Slicing a valley into transverse oscillators

(a) A particle in two dimensions has H = −∇² + V with V = x⁴/2 + x² + (x²/2 + 4)²(y − x/4)² (ħ²/2m = 1). E₀ is its lowest energy. Bound E₀ from below by solving for y at fixed x, and from above by a trial state.
(b) As in (a), with V = x⁴/2 + x² + (x² + 4)²(y − x/4)².
(c) As in (a), with V = x⁴/2 + x² + (4x² + 4)²(y − x/4)².

Bounds are rounded outwards (lower ones down, upper ones up). Gaps and percentages come from the rounded numbers as printed.

(a) At fixed x the y oscillator has energy at least x²/2 + 4. So E₀ is at least the lowest level of a particle on the line, for which now V = x⁴/2 + 3x²/2 + 4. Its ground state is even, so work on x > 0. For real W(x), integrating ‖ψ′ + Wψ‖² by parts gives H = A†A + U, with A = d/dx + W and U = V + W′ − W² (W(0) = 0 leaves no boundary term). As A†A ≥ 0, E₀ ≥ inf U, and a number lies under U if the difference can be written with no negative term.

With W = ax, U = x⁴/2 + (3/2 − a²)x² + a + 4, and inf U is largest near a = 1.37. For W = 4x/3,
  W′ = 4/3 and W² = 16x²/9
  U = x⁴/2 − 5x²/18 + 16/3
  U − 127/24 = x⁴/2 − 5x²/18 + 1/24 = (1/2)(x² − 5/18)² + 1/324 ≥ 0
so E₀ ≥ 127/24 > 5.291.

With W = bx² + ax, U = (1/2 − b²)x⁴ − 2abx³ + (3/2 − a²)x² + 2bx + a + 4, and inf U is largest near a = 1.36 and b = 0.139. For W = x²/8 + 11x/8,
  W′ = x/4 + 11/8 and W² = x⁴/64 + 11x³/32 + 121x²/64
  U = 31x⁴/64 − 11x³/32 − 25x²/64 + x/4 + 43/8
  U − 16/3 = 31x⁴/64 − 11x³/32 − 25x²/64 + x/4 + 1/24 = (x − 5/6)²(31x²/64 + 89x/192 + 35/768) + 7x/1728 + 277/27648 ≥ 0
so E₀ ≥ 16/3 > 5.333.

Upper bound, in the plane. Under ψ², let x and y − κx/4 be independent Gaussians with variances α and β, and means 0. The Gaussian has ⟨H⟩ = 1/(4α) + 1/(4β) + κ²/(64β) + 3α²/2 + α + β(3α²/4 + 4α + 16) + (1 − κ)²(15α³/64 + 3α²/4 + α), and α = 5/16, β = 1/8 and κ = 3/4 give E₀ ≤ 4/5 + 2 + 9/128 + 235/512 + 17739/8192 + 102995/4194304 < 5.520.

So 5.333 ≤ E₀ ≤ 5.520, a gap of 3.4% of the zero-point energy. Numerically (uncertified) E₀ ≈ 5.5096. On the same scale the lower bounds 5.291 and 5.333 miss it by 4.0% and 3.2%, and the upper by 0.19%. The problem on the line has its level near 5.4108, so slicing causes 56% of the best lower bound's miss.

(b) At fixed x the y oscillator has energy at least x² + 4. So E₀ is at least the lowest level of a particle on the line, for which now V = x⁴/2 + 2x² + 4.

With W = ax, U = x⁴/2 + (2 − a²)x² + a + 4, and inf U is largest near a = 1.53. For W = 3x/2,
  W′ = 3/2 and W² = 9x²/4
  U = x⁴/2 − x²/4 + 11/2
  U − 175/32 = x⁴/2 − x²/4 + 1/32 = (1/2)(x² − 1/4)² ≥ 0
so E₀ ≥ 175/32 > 5.468.

With W = bx² + ax, U = (1/2 − b²)x⁴ − 2abx³ + (2 − a²)x² + 2bx + a + 4, and inf U is largest near a = 1.52 and b = 0.121. For W = 13x²/120 + 23x/15,
  W′ = 13x/60 + 23/15 and W² = 169x⁴/14400 + 299x³/900 + 529x²/225
  U = 7031x⁴/14400 − 299x³/900 − 79x²/225 + 13x/60 + 83/15
  U − 11/2 = (x − 4/5)²(7031x²/14400 + 449x/1000 + 5/96) + 163x²/60000 + 79x/6250 ≥ 0
so E₀ ≥ 11/2 = 5.5.

Upper bound, in the plane. The Gaussian has ⟨H⟩ = 1/(4α) + 1/(4β) + κ²/(64β) + 3α²/2 + α + β(3α² + 8α + 16) + (1 − κ)²(15α³/16 + 3α²/2 + α), and α = 7/25, β = 3/25 and κ = 19/25 give E₀ ≤ 25/28 + 25/12 + 361/4800 + 497/1250 + 34641/15625 + 188181/7812500 < 5.691.

So 5.500 ≤ E₀ ≤ 5.691, a gap of 3.4% of the zero-point energy. Numerically (uncertified) E₀ ≈ 5.6718. On the same scale the lower bounds 5.468 and 5.500 miss it by 3.6% and 3.0%, and the upper by 0.34%. The problem on the line has its level near 5.5652, so slicing causes 62% of the best lower bound's miss.

(c) At fixed x the y oscillator has energy at least 4x² + 4. So E₀ is at least the lowest level of a particle on the line, for which now V = x⁴/2 + 5x² + 4.

With W = ax, U = x⁴/2 + (5 − a²)x² + a + 4, and inf U is largest near a = 2.28. For W = 7x/3,
  W′ = 7/3 and W² = 49x²/9
  U = x⁴/2 − 4x²/9 + 19/3
  U − 505/81 = x⁴/2 − 4x²/9 + 8/81 = (1/2)(x² − 4/9)² ≥ 0
so E₀ ≥ 505/81 > 6.234.

With W = bx² + ax, U = (1/2 − b²)x⁴ − 2abx³ + (5 − a²)x² + 2bx + a + 4, and inf U is largest near a = 2.28 and b = 0.0704. For W = x²/20 + 23x/10,
  W′ = x/10 + 23/10 and W² = x⁴/400 + 23x³/100 + 529x²/100
  U = 199x⁴/400 − 23x³/100 − 29x²/100 + x/10 + 63/10
  U − 94/15 = (x − 2/3)²(199x²/400 + 13x/30 + 23/360) + (1/360)(x − 4/3)² ≥ 0
so E₀ ≥ 94/15 > 6.266.

Upper bound, in the plane. The Gaussian has ⟨H⟩ = 1/(4α) + 1/(4β) + κ²/(64β) + 3α²/2 + α + β(48α² + 32α + 16) + (1 − κ)²(15α³ + 6α² + α), and α = 1/5, β = 1/10 and κ = 4/5 give E₀ ≤ 5/4 + 5/2 + 1/10 + 13/50 + 304/125 + 14/625 = 16411/2500 < 6.565.

So 6.266 ≤ E₀ ≤ 6.565, a gap of 4.6% of the zero-point energy. Numerically (uncertified) E₀ ≈ 6.4580. On the same scale the lower bounds 6.234 and 6.266 miss it by 3.5% and 3.0%, and the upper by 1.7%. The problem on the line has its level near 6.3060, so slicing causes 79% of the best lower bound's miss.